Stark shift of 1,1,2-trifluorodisilane at 2 kV/cm

Treat 1,1,2-trifluorodisilane (SMILES F[SiH2][SiH](F)F), with the dihedral H–Si–Si–F near 55°, as a rigid rotor with principal axes a, b and c, ignoring nuclear spin and any torsion or inversion (whose tunnelling can average away a component of a real dipole). Its calculated dipole (B3LYP/def2-SVPD) is 0.59 D along the a axis, 1.23 D along the b axis and 0.59 D along the c axis. With no angular momentum about the field, a state is a function of the field's direction n = (x, y, z) in the frame (a, b, c). In GHz, with its rounded rotational constants, a coupling of 0.5034 per D·kV/cm and L = −i n×∇ on the unit sphere,

H = 5.13 L_x² + 1.72 L_y² + 1.41 L_z² − 0.59x − 1.24y − 0.59z.

Bound its lowest eigenvalue E, and how well 2 kV/cm orients the dipole. All claims are about this model, not about experiment.

Bounds, including derived ones and any figure marked "at least", are rounded outwards (lower ones down, upper ones up), and the field term's minimum is rounded down. Gaps and percentages come from the printed bounds.

The field term alone gives E ≥ −1.49460. To use the kinetic energy, take Barta's bound E ≥ min Hψ/ψ with ψ = exp(k·n). The linear part of this local energy is (3.13k_x − 0.59)x + (6.54k_y − 1.24)y + (6.85k_z − 0.59)z, and the rest is −5.13(n×k)_x² − 1.72(n×k)_y² − 1.41(n×k)_z². Cancelling the linear part, with k ≈ (0.188, 0.19, 0.0861), proves E ≥ −0.282. The better choice k = (0.16, 0.173, 0.079) has

Hψ/ψ ≈ −0.0892x − 0.1086y − 0.0489z − 0.0529x² + 0.0781xy + 0.0435xz − 0.0681y² + 0.1402yz − 0.1976z².

Add 0.229(x² + y² + z² − 1), which is zero, and complete the squares:

0.1761(x + 0.2217y + 0.1235z − 0.2533)² + 0.1522(y + 0.4289z − 0.2917)² + 0.0007445(z + 0.1698)² − 0.2533.

Done in exact fractions, this gives E ≥ −0.254.

From above, k = (0.183, 0.187, 0.085) has |⟨n⟩| = coth 2|k| − 1/(2|k|) = 0.1798057, with |k| = 0.2751054, and energy (0.1798057/0.2751054)(1.565·0.183² + 3.27·0.187² + 3.425·0.085² − 0.59·0.183 − 1.24·0.187 − 0.59·0.085). Hence E ≤ −0.12973.

For a convergent ladder, keep the spherical harmonics up to J, and within the rest replace the field term by its minimum, about −1.49460. That lowers H and leaves only shell J + 1 coupled; higher shells lie above 1.41(J + 2)(J + 3) − 1.49460. At J = 0 the coupled levels solve E = −0.59²/[3(1.635 − E)] − 1.24²/[3(5.045 − E)] − 0.59²/[3(5.355 − E)], and the bound is the least of all these.

J | lower | Ritz (upper) | gap/|E| | time
0 | −0.19 | 0 | 146% | 8 ms
1 | −0.1302 | −0.1290 | 0.92% | 6 ms
2 | −0.1300115 | −0.1300099 | 0.0012% | 5 ms
3 | −0.13001134 | −0.13001133 | 7.7×10⁻⁶% | 5 ms

So the exponentials miss E by 95% from below and 0.22% from above, and the ladder passes them at J = 0 and J = 2. Second-order perturbation theory, −(0.59²/3.13 + 1.24²/6.54 + 0.59²/6.85)/3 = −0.13238, is too low by at least 0.0023. Harmonic libration about the field, with quanta 2.094 and 3.704, gives half their sum less 1.49460, or 1.4044, too high by at least 1.5. Taken alone, the dipole along a gives [−0.036756, −0.036755], the dipole along b gives [−0.077739, −0.077738] and the dipole along c gives [−0.016911, −0.016910]; their sum is too low by at least 0.0013.

E is concave in the field, and its slope against the relative field is −√(0.59² + 1.24² + 0.59²)⟨cos⟩, for the angle between dipole and field. At 1.98 and 2.02 kV/cm it is at least −0.127469 and −0.132579, against at most −0.130011 midway. So (−0.127469 + 0.130011)/0.01 ≤ √(0.59² + 1.24² + 0.59²)⟨cos⟩ ≤ (−0.130011 + 0.132579)/0.01, and for 1,1,2-trifluorodisilane ⟨cos⟩ lies in [0.1700, 0.1719]. The last Ritz state has ⟨n⟩ = (0.12, 0.123, 0.056), uncertified, for a dipole along (0.395, 0.83, 0.395). The next eigenvalue of this H, 3.13 above E without a field, lies in [3.110675, 3.110676] by the last row's matrices, which is 3.24068 to 3.24069 above it.

Gaps and ratios use the printed bounds unless stated. Intermediate decimals and uncertified values are each rounded from full precision. The comparisons with E use the table's best bounds, which are tighter than the worked exponentials'.